Is there a gap in a qubit chain with the moves 010 ↔ 100 and 011 ↔ 110?

Each site of an infinite chain has the states |0⟩, |1⟩, and H = Σhᵢ, where hᵢ acts on 3 consecutive sites as P₁ + P₂ + (1/2)P₃, with orthogonal projectors on
P₁: |010⟩ − 2|100⟩
P₂: 3|011⟩ − 2|110⟩
P₃: the span of |101⟩, |111⟩
Bound Δ, the infimum of the positive spectrum over all finite defects and domain walls between zero-energy states.

All bounds are rounded outwards (lower ones down, upper ones up). The percentage after “at least” comes from the printed bounds, and is rounded down.

The moves conserve the count N(1). Up to period 3, the repeating pattern on which no term acts is 0.

Upper bounds. H maps a finite defect in such patterns only to other shapes and positions of it, and any positive level among these is at least Δ (z is the Bloch phase per step, tried at ±1). A search of hundreds of defects for low levels gave this example:
- …000 1 000… only hops, in steps of 1. On it 5H = 5 − 2z − 2z⁻¹. At z = 1 this is 1/5.

On 4 sites, h₁+h₂ splits the strings on which it acts into connected classes:
0010 0100 1000: [[1,−2,0], [−2,5,−2], [0,−2,4]]/5, eigenvalues 0, 3/5, 7/5
0011 0110 1010 1100: [[90,−60,0,0], [−60,130,0,−60], [0,0,91,−52], [0,−60,−52,144]]/130, characteristic polynomial 1690x⁴ − 5915x³ + 6660x² − 2723x + 324, eigenvalues 0.202, 0.518, 1.08, 1.70
0101 1001: [[7,−4], [−4,8]]/10, characteristic polynomial 10x² − 15x + 4, eigenvalues (15 − √65)/20, (15 + √65)/20
0111 1101 (and 1 more with this spectrum): [[31,−12], [−12,21]]/26, eigenvalues 1/2, 3/2
1111: 1

On 5 sites, h₁+h₂+h₃ has these lowest classes:
00010 00100 01000 10000: [[1,−2,0,0], [−2,5,−2,0], [0,−2,5,−2], [0,0,−2,4]]/5, characteristic polynomial x(x − 1)(25x² − 50x + 17), eigenvalues 0, (5 − 2√2)/5, 1, (5 + 2√2)/5
00011 00110 01010 01100 10010 10100 11000: [[90,−60,0,0,0,0,0], [−60,130,0,−60,0,0,0], [0,0,117,−52,−52,0,0], [0,−60,−52,234,0,0,−60], [0,0,−52,0,130,−52,0], [0,0,0,0,−52,195,−52], [0,0,0,−60,0,−52,144]]/130, eigenvalues 0.241, 0.404, 0.827, 1.01, …
00101 01001 10001: [[7,−4,0], [−4,10,−4], [0,−4,8]]/10, characteristic polynomial 50x³ − 125x² + 87x − 16, eigenvalues 0.292, 0.752, 1.46
00111 01101 10101 11001: [[155,−60,0,0], [−60,195,0,−60], [0,0,156,−52], [0,−60,−52,144]]/130, characteristic polynomial 3380x⁴ − 16900x³ + 29557x² − 21206x + 5196, eigenvalues 0.535, 0.964, 1.46, 2.04
01011 01110 10011 10110 11010 11100: [[181,−60,−52,0,0,0], [−60,195,0,0,−60,0], [−52,0,194,−60,0,0], [0,0,−60,195,0,−60], [0,−60,0,0,131,−52], [0,0,0,−60,−52,209]]/130, characteristic polynomial (26x − 27)(26x − 51)(6760x⁴ − 37180x³ + 69514x² − 50857x + 12147), eigenvalues 0.480, 0.896, 27/26, 1.79, …

Lower bounds. Let εₘ be the least nonzero level of m consecutive terms with open ends. Terms more than 2 apart commute, so their products are ≥ 0, and ‖h‖ ≤ 1. Squaring the block and adding its translates, as Knabe did, then gives Δ ≥ (mεₘ − 2²)/(m − 2), which no length below makes positive. A semidefinite program also finds a γ for which H² − γH splits into positive m-term pieces and positive distant products, so Δ ≥ γ.
m | largest matrix | εₘ ≥ | in the class of | unknowns in the program | γ | seconds
3 | 7 | 0.2413 | 00011 | 23 | 0.199999 | 0.04
4 | 13 | 0.2443 | 000011 | – | not run | <0.01
5 | 24 | 0.2388 | 0000011 | – | not run | <0.01
6 | 46 | 0.2326 | 00000011 | – | not run | 0.02
7 | 86 | 0.2272 | 000000011 | – | not run | 0.03
8 | 166 | 0.2230 | 0000000011 | – | not run | 0.06
9 | 314 | 0.2197 | 00000000011 | – | not run | 0.2

A short certificate, checked exactly, is M = (9/14){h₁,h₂} + (5/14){h₂,h₃} + {h₁,h₃} + ΣᵢΣ_P aᵢ(P) g(P) Pᵢ ≥ 0, where h = Σg(P) P:
projector | g | a₁, a₂, a₃ | g − Σa
P₁ | 1 | 9/35, 2/5, 1/7 | 1/5
P₂ | 1 | −1/3, 1/2, 19/30 | 1/5
P₃ | 1/2 | −1/4, 2/5, 3/20 | 1/5
The anticommutators have total weight 1 at each distance up to 2, as in H², and farther terms commute and have products ≥ 0. So the translates of M add up to at most H² − (1/5)H, and Δ ≥ 1/5. On each class of connected states on which a term acts, M is
00010 00100 01000 10000: [[5,−15,10,0], [−15,54,−57,18], [10,−57,101,−54], [0,18,−54,36]]/175, characteristic polynomial x²(1225x² − 1372x + 207), eigenvalues 0 (×2), 0.180, 0.940
00011 00110 01010 01100 10010 10100 11000: eigenvalues 0.000345, 0.0377, 0.135, 0.376, …
00101 01001 10001: [[317,−396,144], [−396,808,−432], [144,−432,288]]/1400, eigenvalues 0.00691, 0.117, 0.886
00111 01101 10101 11001: eigenvalues 0.0970, 0.249, 0.937, 1.72
01011 01110 10011 10110 11010 11100: eigenvalues 0.0944, 0.244, 0.311, 1.62, …
01111 11011 11110: eigenvalues 0.272, 1.02, 2.48
10111 11101: [[387,−180], [−180,237]]/260, eigenvalues 9/20, 39/20
11111: 23/20

The certificate meets the defect's level, so Δ = 1/5 exactly. The level ε₉ exceeds Δ by at least 9.8%.